The ground-state spin of spins 5/2 on a polyhedron of 12 triangles and 1 quadrilateral

All 9 sites have spin s = 5/2. H = Σ J Sᵢ·Sⱼ over 20 bonds:
J = 1 on the path 1–2–…–9, 1–4, 1–6, 2–6, 2–8, 2–9, 3–9, 4–6, 4–9, 5–7, 5–9, 6–8, 7–9
Without diagonalizing, which total spin from 1/2 to 45/2 has the least energy E(S)? M is the total Sᶻ.

Bounds are rounded outwards (lower ones down, upper ones up). Differences and the percentage come from the printed bounds.

Lieb–Mattis fails on the loop 1–2–6–1, with its 3 antiferromagnetic bonds. A best collinear state turns 2, 4, 7 down and frustrates 1–6, 3–9, 5–6, 5–9, 6–8, 8–9, for an energy −125 + 2×37.5 = −50 and |M| = 15/2. Others tie with it at |M| = 5/2.

S(A) sums the spins on the sites A, and a ⊗ b → c gives the sizes of two spins and of their sum. In a coupled state Sᵢ acts as gᵢS(A) (projection theorem), with g = 1 at first. Joining A to B adds the energy K times the product S(A)·S(B), where K = Σ J gᵢgⱼ over the bonds between them:
  Align S(1,3,5,8) to 10: g = 1/4.
  Align S(2,4,7) to 15/2: g = 1/3.
  Align S(6,9) to 5: g = 1/2.
  S(2,4,7) with S(6,9), 15/2 ⊗ 5 → 15/2: product (63.75 − 63.75 − 30)/2 = −15, K = 6×1×(1/3)×(1/2) = 1, energy −15; g scales by (63.75 − 15)/63.75 = 13/17 and 4/17.
  S(1,3,5,8) with S(2,4,6,7,9), 10 ⊗ 15/2 → 5/2: product (8.75 − 110 − 63.75)/2 = −82.5, K = 8×1×(1/4)×(13/51) + 6×1×(2/17)×(1/4) = 35/51, energy −1925/34.
So min E ≤ −15 − 1925/34 = −2435/34, with S = 5/2. A matrix-product state certifies E(5/2) ≤ −74.793. Any sector with a lower bound above that is out.

Split H − 5.4M into solvable pieces, whose minima add up to a lower bound. M′ is a piece's own M:
  0.3 S₂·S(1,3) − 1.5M′ is least at 5/2 ⊗ 5 → 9/2: 0.3×(−7) − 1.5×(9/2) = −8.85; likewise S₄·S(1,3)
  0.25 S(1,2,6)² − 0.6M′ is least at spin 1/2: 0.25×0.75 − 0.6×(1/2) = −0.1125; likewise S(1,4,6)², S(2,3,9)² and S(3,4,9)²
  0.25 S(2,6,8)² − 0.75M′ is least at spin 1/2: 0.25×0.75 − 0.75×(1/2) = −0.1875; likewise S(2,8,9)², S(4,5,6)² and S(4,5,9)²
  0.25 S(5,6,7)² − 1.35M′ is least at spin 5/2: 0.25×8.75 − 1.35×(5/2) = −1.1875; likewise S(5,7,9)², S(6,7,8)² and S(7,8,9)²
  0.2 S(1,3)·S(2,4) − 1.2M′ is least at 5 ⊗ 5 → 5: 0.2×(−15) − 1.2×5 = −9
Bonds in several pieces get their full J: 0.5 + 0.3 + 0.2 = 1 on 1–2; 2×0.5 = 1 on 1–6, 2–6, 2–8, 5–6, 5–7, 6–7 (and bonds equivalent by symmetry). The pieces' fields total 2×1.5 + 1.2 + 2×0.6 = 5.4 on 1, 3; 1.5 + 1.2 + 2×0.75 + 2×0.6 = 5.4 on 2, 4; 2×1.35 + 2×0.75 = 4.2 on 5, 8; 2×1.35 + 2×0.75 + 2×0.6 = 5.4 on 6, 9; 4×1.35 = 5.4 on 7. The field missing on single spins costs at most 2×1.2×(5/2) = 6. Subtract the squares' s(s+1) terms, 78.75. The sum is −2×8.85 − 4×0.1125 − 4×0.1875 − 4×1.1875 − 9 − 6 − 78.75 = −117.4, so at M = S, E(S) ≥ −117.4 + 5.4S. That reaches −74.793 at S ≈ 7.89, and excludes S ≥ 17/2.

A moment bound minimizes ⟨H⟩ requiring only ⟨O†O⟩ ≥ 0 for spin polynomials O of a given degree (at degree 3, scalars and vectors on connected sites), and that S² acts as S(S+1) in the moments used. Optimality adds two facts about a sector's lowest state: ⟨[H, Sᵢ·Sⱼ×Sₖ]⟩ = 0, and ⟨[O, [H, O]]⟩ ≥ 0 for O = Σ c Sᵢ·Sⱼ. Certified bounds on E(S) (costs are for S = 5/2), with a dash where one wasn't run:
S | multiplets | degree 1 (16 moments, <0.1 s) ≥ | degree 2 (234, 0.1 s) ≥ | + optimality (234, 0.2 s) ≥ | + degree 3 (1865, 5 s) ≥ | trial ≤
1/2 | 26,775 | −88.451 | −73.248 | – | – | –
3/2 | 50,904 | −90.634 | −74.794 | −74.723 | −74.340 | −74.315
5/2 | 70,146 | −91.593 | −75.294 | −75.220 | −74.820 | −74.793
7/2 | 83,000 | −91.502 | −74.779 | −74.704 | −74.283 | −74.255
9/2 | 88,900 | −90.434 | −73.296 | – | – | –
11/2 | 88,200 | −88.461 | −70.914 | – | – | –
13/2 | 82,005 | −85.646 | −67.695 | – | – | –
15/2 | 71,904 | −82.029 | −63.678 | – | – | –
The spins not listed are already excluded.

Degree 1 removes none; degree 2 removes S = 1/2 and 7/2 to 15/2; optimality removes S = 3/2. E(5/2) is enclosed to 0.027 (0.036% of 74.793). So the ground state has S = 5/2. The lowest level of another spin lies between −74.34 + 74.793 = 0.453 and −74.315 + 74.82 = 0.505 higher. In H − hM, no higher spin crosses before h = −74.283 + 74.793 = 0.51.

Uncertified mean ⟨Sᶻᵢ⟩ at M = S = 5/2 in the last relaxation (trial state in brackets): 1.86 (1.86) on {1,3}, −1.16 (−1.16) on {2,4}, 1.88 (1.88) on {5,8}, −0.83 (−0.82) on {6,9}, −1.00 (−1.01) on {7}. Over all sites they add up to M, apart from rounding.